Weighted cluster bounds for the extended Hubbard model on the zigzag ladder at n = 1

Spin-½ electrons move on an infinite one-dimensional lattice. The bonds are of two types:
  α (first neighbours): j–(j+1)
  β (second neighbours): j–(j+2)
Each site has four bonds.

  H = Σ_bonds [−t T_ij + V q_i q_j] + Σ_sites (U/2) q_i²,

with T_ij = Σ_σ (c†_iσ c_jσ + h.c.) and q_i = n_i − 1. Here t = 1, V = −0.5 and U = 3. There is n = 1 electron per site, and e is the ground-state energy per site. How well do clusters of 2 to 8 sites bound e from below?

Bounds are rounded outwards (lower ones down, upper ones up), and levels are rounded down unless marked “about”. Unless stated otherwise, gaps and percentages come from the printed numbers.

Single bonds. Sharing each site's terms equally among its bonds writes H as a sum of two-site operators h.
  α, 1 per cell: h = −T_12 − 0.5 q_1 q_2 + 0.375(q_1² + q_2²). Its covalent and even ionic singlets form [[0, −2], [−2, 1.25]]. With N = 0 to 4 electrons the lowest levels are 0.25, −0.625, 0.625 − 0.125√281 ≥ −1.4704, −0.625 and 0.25.
  β, 1 per cell: the same h as α.
The minima add, so e ≥ −1.4704 − 1.4704 = −2.9408.

Upper bounds come from trial states. Uncorrelated sites, filled at random so as to minimize just the on-site terms, have energy 0. A Hartree–Fock state in a quadrupled cell (local spins up to 0.21, hardly any net spin) gives e ≤ −0.7763. Matrix-product states of bond dimension 16, 40 and 100 give e ≤ −0.8477, −0.8850 and −0.8979. A gap is the distance from a lower bound to −0.8979, relative to the energy 0.8979 gained over the uncorrelated sites.

Anderson's clusters. Averaging a ground state over the lattice's symmetries keeps its energy and gives equivalent terms equal means. So if a cluster operator h has the same total coefficient, for each type of term, as one cell of H − μ Σ q_i, then e = ⟨h⟩, which is at least the lowest level λ of h over all sectors of particle number and Sᶻ. Each bound has its own best μ, and a cluster's means refer to a mixture of the lowest states of h with the right density. The table gives the lower bound on e when each total is shared equally, and when the shares are optimized.
row | sites | shape | bonds | largest sector | equal weights | optimized | gap | seconds
(a) | 0 1 2 | triangle | 2α 1β | 9 | −1.6456 | −1.4913 | 66% | <0.1
(b) | 0 1 2 3 | two triangles | 3α 2β | 36 | −1.3615 | −1.3257 | 48% | <0.1
(c) | 0 1 2 3 4 | three triangles | 4α 3β | 100 | −1.1704 | −1.1100 | 24% | 0.1
(d) | 0 1 2 3 4 5 | four triangles | 5α 4β | 400 | −1.1321 | −1.0545 | 17% | 0.4
(e) | 0 1 2 3 4 5 6 | five triangles | 6α 5β | 1225 | −1.0680 | −1.0144 | 13% | 1
(f) | 0 1 2 3 4 5 6 7 | six triangles | 7α 6β | 4900 | −1.0798 | −1.0046 | 12% | 9
With equal weights (f) loses to some smaller cluster. Optimized, (d) with 6 sites beats every equal-weight row.

Number the sites as listed, from 1. Row (a) has bonds α 12 23, β 13. Its optimized weights, at μ = 1.87, round to
  h = −(T_12 + T_23)/2 − T_13 + 1.4(q_1² + q_3²)/2 + 0.1 q_2² − 0.5(q_1 q_2 + q_2 q_3)/2 − 0.5 q_1 q_3 − 1.66(q_1 + q_3)/2 − 0.21 q_2.
With 0, 1, 2, … electrons the lowest levels are about 2.37, 0.36, −1.488, −1.493, −1.492, −1.490, −1.37. The proved minimum gives e ≥ −1.4926. A separate certificate, not shown, has less rounded coefficients, and its own minimum over all particle numbers gives −1.4913.

Row (c) has bonds α 12 23 34 45, β 13 24 35. Its optimized weights, at μ = 0.17, round to
  h = −0.35(T_12 + T_45)/2 − 0.65(T_23 + T_34)/2 − 0.67(T_13 + T_35)/2 − 0.33 T_24 + 0.35(q_1² + q_5²)/2 + 0.58(q_2² + q_4²)/2 + 0.57 q_3² − 0.07(q_1 q_2 + q_4 q_5)/2 − 0.43(q_2 q_3 + q_3 q_4)/2 − 0.39(q_1 q_3 + q_3 q_5)/2 − 0.11 q_2 q_4 + 0.11(q_1 + q_5)/2 − 0.09(q_2 + q_4)/2 − 0.19 q_3.
The levels are about 0.67, −0.15, −0.93, −1.03, −1.110, −1.107, −1.110, −0.73, −0.40, 0.01, 0.33. The proved minimum gives e ≥ −1.1103. A separate certificate with less rounded coefficients gives −1.1100.

Row (d) has bonds α 12 23 34 45 56, β 13 24 35 46. Its optimized weights, at μ = 0.35, round to
  h = −0.2(T_12 + T_56)/2 − 0.5(T_23 + T_45)/2 − 0.3 T_34 − 0.39(T_13 + T_46)/2 − 0.61(T_24 + T_35)/2 + 0.22(q_1² + q_6²)/2 + 0.44(q_2² + q_5²)/2 + 0.84(q_3² + q_4²)/2 + 0.03(q_1 q_2 + q_5 q_6)/2 − 0.31(q_2 q_3 + q_4 q_5)/2 − 0.22 q_3 q_4 − 0.13(q_1 q_3 + q_4 q_6)/2 − 0.37(q_2 q_4 + q_3 q_5)/2 − 0.08(q_1 + q_6)/2 − 0.01(q_2 + q_5)/2 − 0.26(q_3 + q_4)/2.
The levels are about 0.85, 0.13, −0.57, −0.81, −1.00, −1.055, −1.056, −1.054, −0.97, −0.69, −0.41, −0.09, 0.15. The proved minimum gives e ≥ −1.0557. A separate certificate with less rounded coefficients gives −1.0545.

Row (e) has bonds α 12 23 34 45 56 67, β 13 24 35 46 57. In its certificate, at μ = 0.49, h is the sum over rows of the coefficient times the average of the operators.
operators | equal share | mean at equal shares (uncertified) | optimized coefficient, rounded
T_ij on α bonds, total −1:
  T_12, T_67 | 1/3 | 0.84 | −0.14
  T_23, T_56 | 1/3 | 0.55 | −0.35
  T_34, T_45 | 1/3 | 0.40 | −0.51
T_ij on β bonds, total −1:
  T_13, T_57 | 2/5 | 1.04 | −0.31
  T_24, T_46 | 2/5 | 1.06 | −0.38
  T_35 | 1/5 | 1.01 | −0.31
q_i², total 1.5:
  q_1², q_7² | 2/7 | 0.31 | 0.15
  q_2², q_6² | 2/7 | 0.34 | 0.3
  q_3², q_5² | 2/7 | 0.37 | 0.71
  q_4² | 1/7 | 0.38 | 0.34
q_i q_j on α bonds, total −0.5:
  q_1 q_2, q_6 q_7 | 1/3 | −0.05 | 0.03
  q_2 q_3, q_5 q_6 | 1/3 | −0.02 | −0.19
  q_3 q_4, q_4 q_5 | 1/3 | −0.01 | −0.34
q_i q_j on β bonds, total −0.5:
  q_1 q_3, q_5 q_7 | 2/5 | −0.08 | −0.16
  q_2 q_4, q_4 q_6 | 2/5 | −0.08 | −0.17
  q_3 q_5 | 1/5 | −0.07 | −0.17
q_i, total −0.49:
  q_1, q_7 | 2/7 | 0.02 | −0.06
  q_2, q_6 | 2/7 | −0.02 | −0.12
  q_3, q_5 | 2/7 | −0.02 | −0.2
  q_4 | 1/7 | 0.05 | −0.11
The levels are about 0.99, 0.32, −0.34, −0.60, −0.84, −0.93, −1.013, −1.014, −1.016, −0.96, −0.88, −0.67, −0.44, −0.20, 0.01. The proved minimum gives e ≥ −1.0163. A separate certificate with less rounded coefficients gives −1.0144. Equal weights let ⟨T_12⟩ exceed ⟨T_34⟩ by 0.44, and the optimum brings both to about 0.57.

Reweighting (e) gains 0.0536, or 32% of its gap at equal weights. By the unrounded bounds of separate runs, reweighting only T_ij gives 43% of that gain, only q_i² gives 8%, only q_i q_j gives 8% and only q_i gives 4%. Reweighting all but T_ij gives 20%, all but q_i² gives 49%, all but q_i q_j gives 92% and all but q_i gives 90%.

The gap 0.1165 of (e) splits among the terms of H by the difference of their uncertified means:
term | coefficient per site | mean in the bound | in the best trial state | part of the gap
T_ij on α bonds | −1 | 0.566 | 0.588 | −0.022
T_ij on β bonds | −1 | 1.015 | 0.857 | 0.158
q_i² | 1.5 | 0.346 | 0.336 | −0.015
q_i q_j on α bonds | −0.5 | −0.022 | −0.031 | 0.005
q_i q_j on β bonds | −0.5 | −0.074 | −0.057 | −0.009

Result: −1.0046 ≤ e ≤ −0.8979, a gap of 12%. The lower bound comes from row (f), by a separate certificate that is not shown. The best mean-field energy found, −0.7763, is too high by 0.1216 to 0.2283.